Delsarte–Yudin and Cohn–Woo three-point bounds for 10 particles on the sphere S³ with the long-range repulsion −r

N = 10 classical particles lie on the unit sphere in ℝ⁴, and r is the chord between two. The energy E sums −r over all 45 pairs, and E₀ is its minimum.

Bounds are rounded outwards (lower ones down, upper ones up). The percentages that pairs and triples leave or close come from the printed bounds.

With t = x·y = 1 − r²/2, a pair has f(t) = −(2 − 2t)^(1/2). The zonal polynomials of S³ are P₁ = t, P₂ = (4t² − 1)/3, P₃ = 2t³ − t, P₄ = (16t⁴ − 12t² + 1)/5, … By the addition theorem, each structure factor S_k = 1 + (1/5) Σ_pairs P_k(t) is a sum of squares. For h = Σ c_k P_k,
E = 50 c₀ − 5 h(1) + Σ_pairs (f − h) + 5 Σ_(k≥1) c_k S_k,
so E₀ ≥ 50 c₀ − 5 h(1) if h ≤ f and c₁, c₂, … ≥ 0.

Where should h touch f? The uniform moments are ⟨t^j⟩ = 0, 1/4, 0, 1/8, … If S₁ to S_m vanished, a particle's 9 partners would have Σ t^j = 10⟨t^j⟩ − 1 = −1, 3/2, −1, 1/4, … up to j = m. Rule m, the Gauss or Radau quadrature for these sums, puts w partners at each root t of a polynomial. As f's derivatives are nonnegative, its Hermite interpolant there is an h ≤ f. Each has c_k ≥ 0, and proves E₀ ≥ 5 Σ w f. The last column is the rule's own 1 + Σ w P_(m+1)(t), which no real configuration can make negative. All entries are calculated from the unrounded t and w.
m | polynomial | t (w) | f(t) | lower bound | S_(m+1)
1 | 9t + 1 | −1/9 (9) | −1.491 | −67.083 | −1.9
2 | (t + 1)(16t − 1) | −1 (1.47), 1/16 (7.53) | −2.000, −1.369 | −66.257 | −0.94
3 | 10t² + 6t − 1 | −0.736 (2.55), 0.136 (6.45) | −1.863, −1.315 | −66.1531 | 1.6
At m = 4, the rule has a root outside (−1, 1). Rule 3 has S₅ = 2.4, S₆ = −0.011, S₇ = 0.43, S₈ = 1.4, S₉ = 1.3. Imposing S_k ≥ 0 up to k = 16 gives −66.1530.

For an explicit h of degree 3, round the nodes to −0.7, −0.7, 0.1, 0.1 (doubled where h is tangent). Calculated unrounded and shown to 6 decimals, f's divided differences are
order 0: −1.843909, −1.843909, −1.341641, −1.341641
order 1: 0.542326, 0.627835, 0.745356
order 2: 0.106886, 0.146901
order 3: 0.050019
h = −1.843909 + 0.542326(t + 0.7) + 0.106886(t + 0.7)² + 0.050019(t + 0.7)²(t − 0.1)
= −1.414357 + 0.709473t + 0.17191t² + 0.050019t³
= −1.37138 + 0.734483 P₁ + 0.128933 P₂ + 0.025009 P₃.
Here f − h = (t + 0.7)²(t − 0.1)² f⁽⁴⁾(ξ)/24 ≥ 0, h(1) = −0.482955 and E₀ ≥ −66.155.

Could real particles follow rule 3? Call its shells A, B. The polynomials ℓ_a = Σ ℓ_ak P_k that are 1 on shell a and 0 on the others are 0.1559 − 1.1471 P₁, 0.8441 + 1.1471 P₁. Sums of their products would be uniform averages, so a pair in shell c, at t, would carry 10 Σ ℓ_ak ℓ_bk P_k(t)/n_k − ℓ_a(1)δ_bc − ℓ_b(1)δ_ac triangles with the other sides a and b, where n_k = 1, 4 counts harmonics. The table uses the unrounded t and ℓ.
ab on c | Gram determinant | count
AA on A | −1.422 | −0.195
AB on A | 0.046 | 1.745
BB on A | 0.394 | 4.705
AA on B | 0.046 | 0.69
AB on B | 0.394 | 1.86
BB on B | 0.95 | 3.59
The count is negative for AA on A. About one particle, each of its B partners would see others at azimuthal cosines −0.769 (×1.86), 0.12 (×3.59), so (from the unrounded values) their structure factors on S² would start 0, 0, 0.4, 1.57, 2.53, −0.41, first negative at k = 6.

For three distinct particles x, y, z let u = x·y, v = x·z, p = y·z − uv and q = (1 − u²)(1 − v²). The zonal polynomials of the azimuths about x become Q₀ = 1, Q₁ = p, Q₂ = (3p² − q)/2, Q₃ = (5p³ − 3pq)/2, Q₄ = (35p⁴ − 30p²q + 3q²)/8, Q₅ = (63p⁵ − 70p³q + 15pq²)/8, … Averaged over triples, M_k[i, j] = 8⟨u^i v^j Q_k⟩ + ⟨u^(i+j) (1 − u²)^k⟩ is positive semidefinite, by the same addition theorem, and the Gram determinant requires q ≥ p². A semidefinite program adds this up to total degree D, and interval arithmetic verifies its bound.
D | moments | nearest shells t (w) with w > 0.06, uncertified | lower bound | seconds
6 | 22 | −1 (0.3), −0.7 (2), −0.06 (2.1), 0.19 (4.6) | −66.1430 | 0.2
8 | 40 | −0.81 (2), 0 (5), 0.31 (2) | −66.13217449 | 1.6

The best of 1000 numerical descents has, numerically, the same distances around every particle. Its pairs lie at t = −0.809 (×10), 0 (×25), 0.309 (×10), where f = −1.902, −1.414, −1.176 (at the unrounded t). Its verified energy gives −66.13217449 ≤ E₀ ≤ −66.13217443. Random positions average −61.115, so the correlation energy (the amount that the upper bound saves) is 5.017. Pairs alone leave 0.42% of the correlation energy. Triples close 48.0% of that at D = 6 and over 99.9% at D = 8, leaving under 10⁻⁵%.

At D = 8 the gain over pairs (uncertified) falls to 38% without M₁ and 68% without M₂. It stays above 95% without any one of q ≥ p², M₀, M₃ and M₄. No pair's slack can exceed the gap, so interval bounds on it show that a ground state has every r in [1.173, 1.179], [1.41, 1.419] or [1.9, 1.904].